Completing the square for a sum of exponentials

(a) A particle in three dimensions has H = −∇² + V with V = −8e^(−r) − e^(−3r) (ħ²/2m = 1). E₀ is its lowest energy. Bound E₀ from below by factorizing H, and from above by a trial state.
(b) As in (a), with V = −8e^(−r) − 2e^(−3r).

Bounds are rounded outwards (lower ones down, upper ones up). Gaps, and the percentages by which bounds miss, come from the rounded numbers as printed.

(a) The ground state has no node, so work among s states. On u = rψ, with u(0) = 0, H acts as −u″ + Vu. Put z = 1 − e^(−r) ∈ (0, 1), so that z′ = 1 − z and V = −9 + 11z − 3z² + z³.

For real W(r), integrating ‖u′ + Wu‖² by parts gives H = A†A + U, with A = d/dr + W and U = V + W′ − W² (it is enough to treat u that vanish near r = 0). As A†A ≥ 0, E₀ ≥ inf U, and a number lies under U if the difference can be written with no negative term.

With W = a/z, U = −(a² + a)/z² + a/z − 9 + 11z − 3z² + z³, and inf U is largest near a = −0.335. For W = −1/(2z),
  W′ = 1/(2z²) − 1/(2z) and W² = 1/(4z²)
  U = 1/(4z²) − 1/(2z) − 9 + 11z − 3z² + z³
  z²(U + 59/12) = 1/4 − z/2 − 49z²/12 + 11z³ − 3z⁴ + z⁵ = (z − 1/3)²[z(z − 7/6)² + 13/6 + 287z/36] + (25/108)(z − 1/5)² ≥ 0
so E₀ ≥ −59/12 > −4.917.

With W = a/z + bz, U = −(a² + a)/z² + a/z − 2ab + b − 9 + (11 − b)z − (b² + 3)z² + z³, and inf U is largest near a = −0.685 and b = 2.09. For W = 13z/6 − 3/(4z),
  W′ = 3/(4z²) − 3/(4z) + 13/6 − 13z/6 and W² = 9/(16z²) − 13/4 + 169z²/36
  U = 3/(16z²) − 3/(4z) − 43/12 + 53z/6 − 277z²/36 + z³
  z²(U + 25/12) = 3/16 − 3z/4 − 3z²/2 + 53z³/6 − 277z⁴/36 + z⁵ = (z − 3/10)²[(1 − z)[z(1097/180 − z) + 1447/900] + 4781/49500] + (111/880)(z − 13/25)² ≥ 0
so E₀ ≥ −25/12 > −2.084.

Upper bound. The mean energy of any trial state is at least E₀. The state u = z e^(−ar) has ⟨zⁿ⁺¹⟩/⟨zⁿ⟩ = (n + 3)/(2a + n + 3), and kinetic energy a(a + 1). So ⟨H⟩ = a(a + 1) − 9 + 33/(2a + 3) − 18/((a + 2)(2a + 3)) + 30/((a + 2)(2a + 3)(2a + 5)), which has a minimum near a = 0.750, and a = 3/4 gives E₀ ≤ 21/16 − 9 + 22/3 − 16/11 + 160/429 = −3285/2288 < −1.435.

A more flexible state does better. Take u = (1 + 7z/3)φ with φ = z e^(−7r/6), so that u′/φ = 1/z + 5/2 − 133z/18. Averaging over the normalized φ², ⟨zⁿ⁺¹⟩/⟨zⁿ⟩ = 3(n + 3)/(3n + 16), so ⟨1/z²⟩ = 65/9, ⟨1/z⟩ = 13/6, ⟨z⟩ = 9/16, ⟨z²⟩ = 27/76, ⟨z³⟩ = 405/1672, ⟨z⁴⟩ = 729/4180 and ⟨z⁵⟩ = 2187/16720. Then
  norm = ⟨1 + 14z/3 + 49z²/9⟩ = 1 + 21/8 + 147/76 = 845/152
  kinetic = ⟨1/z² + 5/z − 307/36 − 665z/18 + 17689z²/324⟩ = 65/9 + 65/6 − 307/36 − 665/32 + 931/48 = 2345/288
  potential = ⟨−9 − 31z − 2z²/3 + 422z³/9 − 35z⁴/3 + 49z⁵/9⟩ = −9 − 279/16 − 9/38 + 9495/836 − 1701/836 + 11907/16720 = −17388/1045
and E₀ ≤ (2345/288 − 17388/1045)/(845/152) < −1.528.

So −2.084 ≤ E₀ ≤ −1.528, a gap of 36% of the binding energy. Numerically (uncertified) E₀ ≈ −1.5348. On the same scale the lower bounds −4.917 and −2.084 miss it by 220% and 36%, and the upper bounds −1.435 and −1.528 by 6.5% and 0.44%. In the numerical state, and for the last W, ⟨A†A⟩ makes up 8% of E₀ + 25/12 and ⟨U + 25/12⟩ the other 92%.

(b) Put z = 1 − e^(−r) ∈ (0, 1), so that z′ = 1 − z and V = −10 + 14z − 6z² + 2z³.

With W = a/z, U = −(a² + a)/z² + a/z − 10 + 14z − 6z² + 2z³, and inf U is largest near a = −0.342. For W = −1/(2z),
  W′ = 1/(2z²) − 1/(2z) and W² = 1/(4z²)
  U = 1/(4z²) − 1/(2z) − 10 + 14z − 6z² + 2z³
  z²(U + 21/4) = 1/4 − z/2 − 19z²/4 + 14z³ − 6z⁴ + 2z⁵ = (z − 1/3)²[2z(z − 7/6)² + 29/24 + 143z/18] + (361/216)(z − 5/19)² ≥ 0
so E₀ ≥ −21/4 = −5.25.

With W = a/z + bz, U = −(a² + a)/z² + a/z − 2ab + b − 10 + (14 − b)z − (b² + 6)z² + 2z³, and inf U is largest near a = −0.668 and b = 2.14. For W = 25z/12 − 2/(3z),
  W′ = 2/(3z²) − 2/(3z) + 25/12 − 25z/12 and W² = 4/(9z²) − 25/9 + 625z²/144
  U = 2/(9z²) − 2/(3z) − 185/36 + 143z/12 − 1489z²/144 + 2z³
  z²(U + 9/4) = 2/9 − 2z/3 − 26z²/9 + 143z³/12 − 1489z⁴/144 + 2z⁵ = (z − 1/3)²[(1 − z)[z(1009/144 − 2z) + 569/432] + 2623/7128] + (196/891)(z − 67/168)² ≥ 0
so E₀ ≥ −9/4 = −2.25.

Upper bound. The state u = z e^(−ar) has ⟨zⁿ⁺¹⟩/⟨zⁿ⟩ = (n + 3)/(2a + n + 3), and kinetic energy a(a + 1). So ⟨H⟩ = a(a + 1) − 10 + 42/(2a + 3) − 36/((a + 2)(2a + 3)) + 60/((a + 2)(2a + 3)(2a + 5)), which has a minimum near a = 0.782, and a = 2/3 gives E₀ ≤ 10/9 − 10 + 126/13 − 81/26 + 405/494 = −3317/2223 < −1.4921.

A more flexible state does better. Take u = (1 + 7z/3)φ with φ = z e^(−7r/6), so that u′/φ = 1/z + 5/2 − 133z/18. Averaging over the normalized φ², ⟨zⁿ⁺¹⟩/⟨zⁿ⟩ = 3(n + 3)/(3n + 16), so ⟨1/z²⟩ = 65/9, ⟨1/z⟩ = 13/6, ⟨z⟩ = 9/16, ⟨z²⟩ = 27/76, ⟨z³⟩ = 405/1672, ⟨z⁴⟩ = 729/4180 and ⟨z⁵⟩ = 2187/16720. Then
  norm = ⟨1 + 14z/3 + 49z²/9⟩ = 1 + 21/8 + 147/76 = 845/152
  kinetic = ⟨1/z² + 5/z − 307/36 − 665z/18 + 17689z²/324⟩ = 65/9 + 65/6 − 307/36 − 665/32 + 931/48 = 2345/288
  potential = ⟨−10 − 98z/3 + 44z²/9 + 452z³/9 − 70z⁴/3 + 98z⁵/9⟩ = −10 − 147/8 + 33/19 + 5085/418 − 1701/418 + 11907/8360 = −1883/110
and E₀ ≤ (2345/288 − 1883/110)/(845/152) < −1.6145.

So −2.2500 ≤ E₀ ≤ −1.6145, a gap of 39% of the binding energy. Numerically (uncertified) E₀ ≈ −1.61678. On the same scale the lower bounds −5.2500 and −2.2500 miss it by 225% and 39%, and the upper bounds −1.4921 and −1.6145 by 7.7% and 0.14%. In the numerical state, and for the last W, ⟨A†A⟩ makes up 15% of E₀ + 9/4 and ⟨U + 9/4⟩ the other 85%.